Four spins coupled to one boson mode

X and Z are Pauli matrices, a string is a product of them, and a annihilates a boson. Enclose the lowest eigenvalue E₀ of
  (a) H = −2Z₁Z₃ + Z₁Z₄ − 4X₁ − 4X₂ − X₃ − 4X₄ + 4a†a + (a + a†)(2Z₁ + Z₂ + Z₃ + Z₄)
  (b) H = Z₁Z₃ + Z₁Z₄ − 2X₁ − X₂ − 4X₃ − 3X₄ + a†a + (a + a†)(2Z₁ + Z₂ + Z₃ + 2Z₄)
  (c) H = −Z₁Z₃ − Z₁Z₄ − 4X₁ − X₂ − 4X₃ − 3X₄ + a†a + (a + a†)(Z₁ + Z₂ + 2Z₃ + 2Z₄)

Bounds are rounded outwards (lower ones down, upper ones up). Percentages come from the rounded numbers as printed.

(a) A mode of frequency ω that couples to a spin operator Q has ωa†a + (a + a†)Q = ω(a + Q/ω)†(a + Q/ω) − Q²/ω. The first term is nonnegative, and is dropped. Here Q²/ω is
  (2Z₁ + Z₂ + Z₃ + Z₄)²/4 = 7/4 + Z₁Z₂ + Z₁Z₃ + Z₁Z₄ + (1/2)Z₂Z₃ + (1/2)Z₂Z₄ + (1/2)Z₃Z₄, for a
so H ≥ −7/4 + K, with K = −3Z₁Z₃ − 4X₁ − 4X₂ − X₃ − 4X₄ − Z₁Z₂ − (1/2)Z₂Z₃ − (1/2)Z₂Z₄ − (1/2)Z₃Z₄. On any set of mutually anticommuting strings P, Σ⟨P⟩² ≤ 1, because the operator Σ⟨P⟩P has the mean Σ⟨P⟩² and squares to that same number. These inequalities can be added with weights. The weighted sets
  5 × {X₂, Z₁Z₂}
  9 × {Z₁Z₃, X₁}
  2 × {Z₁Z₃, X₃}
  3 × {X₂, Z₂Z₃}
  4 × {X₄, Z₂Z₄}
  4 × {X₄, Z₃Z₄}
add up to 11⟨Z₁Z₃⟩² + 9⟨X₁⟩² + 8⟨X₂⟩² + 2⟨X₃⟩² + 8⟨X₄⟩² + 5⟨Z₁Z₂⟩² + 3⟨Z₂Z₃⟩² + 4⟨Z₂Z₄⟩² + 4⟨Z₃Z₄⟩² ≤ 27. By Cauchy–Schwarz, with each squared coupling divided by its coefficient in that sum,
  ⟨K⟩² ≤ 27·(9/11 + 16/9 + 16/8 + 1/2 + 16/8 + 1/5 + (1/4)/3 + (1/4)/4 + (1/4)/4) = 89151/440,
so E₀ ≥ −15.9844.

For an upper bound, give the spins (⟨Z⟩, ⟨X⟩) = (−0.8, 0.6), (−0.28, 0.96), (−0.96, 0.28), (−0.28, 0.96), so that ⟨Q⟩ is −3.12 for a. A coherent state with a = −⟨Q⟩/ω adds −⟨Q⟩²/ω, and ⟨H⟩ = −2·(−0.8)·(−0.96) + (−0.8)·(−0.28) − 4·0.6 − 4·0.96 − 0.28 − 4·0.96 − 0.25·9.7344 = −14.1056.

Hence −15.9844 ≤ E₀ ≤ −14.1056, a gap of 13% of the trial energy's depth below the mean over all spin states with no bosons (at 0). Numerically (uncertified) E₀ ≈ −14.7805, so the lower bound has 64% of the slack.

(b) Here Q²/ω is
  (2Z₁ + Z₂ + Z₃ + 2Z₄)²/1 = 10 + 4Z₁Z₂ + 4Z₁Z₃ + 8Z₁Z₄ + 2Z₂Z₃ + 4Z₂Z₄ + 4Z₃Z₄, for a
so H ≥ −10 + K, with K = −3Z₁Z₃ − 7Z₁Z₄ − 2X₁ − X₂ − 4X₃ − 3X₄ − 4Z₁Z₂ − 2Z₂Z₃ − 4Z₂Z₄ − 4Z₃Z₄. The weighted sets
  5 × {X₁, Z₁Z₂}
  4 × {Z₁Z₃, X₃}
  3 × {X₃, Z₂Z₃}
  1 × {Z₁Z₄, X₁}
  8 × {Z₁Z₄, X₄}
  3 × {X₂, Z₂Z₄}
  2 × {X₄, Z₂Z₄}
  5 × {X₃, Z₃Z₄}
add up to 4⟨Z₁Z₃⟩² + 9⟨Z₁Z₄⟩² + 6⟨X₁⟩² + 3⟨X₂⟩² + 12⟨X₃⟩² + 10⟨X₄⟩² + 5⟨Z₁Z₂⟩² + 3⟨Z₂Z₃⟩² + 5⟨Z₂Z₄⟩² + 5⟨Z₃Z₄⟩² ≤ 31. By Cauchy–Schwarz,
  ⟨K⟩² ≤ 31·(9/4 + 49/9 + 4/6 + 1/3 + 16/12 + 9/10 + 16/5 + 4/3 + 16/5 + 16/5) = 24397/36,
so E₀ ≥ −36.0326.

For an upper bound, give the spins (⟨Z⟩, ⟨X⟩) = (1, 0), (1, 0), (0.96, 0.28), (1, 0), so that ⟨Q⟩ is 5.96 for a. Then ⟨H⟩ = 0.96 + 1 − 4·0.28 − 35.5216 = −34.6816.

Hence −36.0326 ≤ E₀ ≤ −34.6816, a gap of 3.9% of the trial energy's depth below the mean over all spin states with no bosons (at 0). Numerically E₀ ≈ −35.0474, so the lower bound has 73% of the slack.

(c) Here Q²/ω is
  (Z₁ + Z₂ + 2Z₃ + 2Z₄)²/1 = 10 + 2Z₁Z₂ + 4Z₁Z₃ + 4Z₁Z₄ + 4Z₂Z₃ + 4Z₂Z₄ + 8Z₃Z₄, for a
so H ≥ −10 + K, with K = −5Z₁Z₃ − 5Z₁Z₄ − 4X₁ − X₂ − 4X₃ − 3X₄ − 2Z₁Z₂ − 4Z₂Z₃ − 4Z₂Z₄ − 8Z₃Z₄. The weighted sets
  2 × {X₁, Z₁Z₂}
  5 × {Z₁Z₃, X₁}
  2 × {X₂, Z₂Z₃}
  2 × {X₃, Z₂Z₃}
  2 × {Z₁Z₄, X₁}
  3 × {Z₁Z₄, X₄}
  4 × {X₄, Z₂Z₄}
  8 × {X₃, Z₃Z₄}
add up to 5⟨Z₁Z₃⟩² + 5⟨Z₁Z₄⟩² + 9⟨X₁⟩² + 2⟨X₂⟩² + 10⟨X₃⟩² + 7⟨X₄⟩² + 2⟨Z₁Z₂⟩² + 4⟨Z₂Z₃⟩² + 4⟨Z₂Z₄⟩² + 8⟨Z₃Z₄⟩² ≤ 28. By Cauchy–Schwarz,
  ⟨K⟩² ≤ 28·(25/5 + 25/5 + 16/9 + 1/2 + 16/10 + 9/7 + 4/2 + 16/4 + 16/4 + 64/8) = 41786/45,
so E₀ ≥ −40.4726.

For an upper bound, give the spins (⟨Z⟩, ⟨X⟩) = (0.96, 0.28), (1, 0), (0.96, 0.28), (1, 0), so that ⟨Q⟩ is 5.88 for a. Then ⟨H⟩ = −0.96·0.96 − 0.96 − 4·0.28 − 4·0.28 − 34.5744 = −38.696.

Hence −40.4726 ≤ E₀ ≤ −38.696, a gap of 4.6% of the trial energy's depth below the mean over all spin states with no bosons (at 0). Numerically E₀ ≈ −39.1130, so the lower bound has 77% of the slack.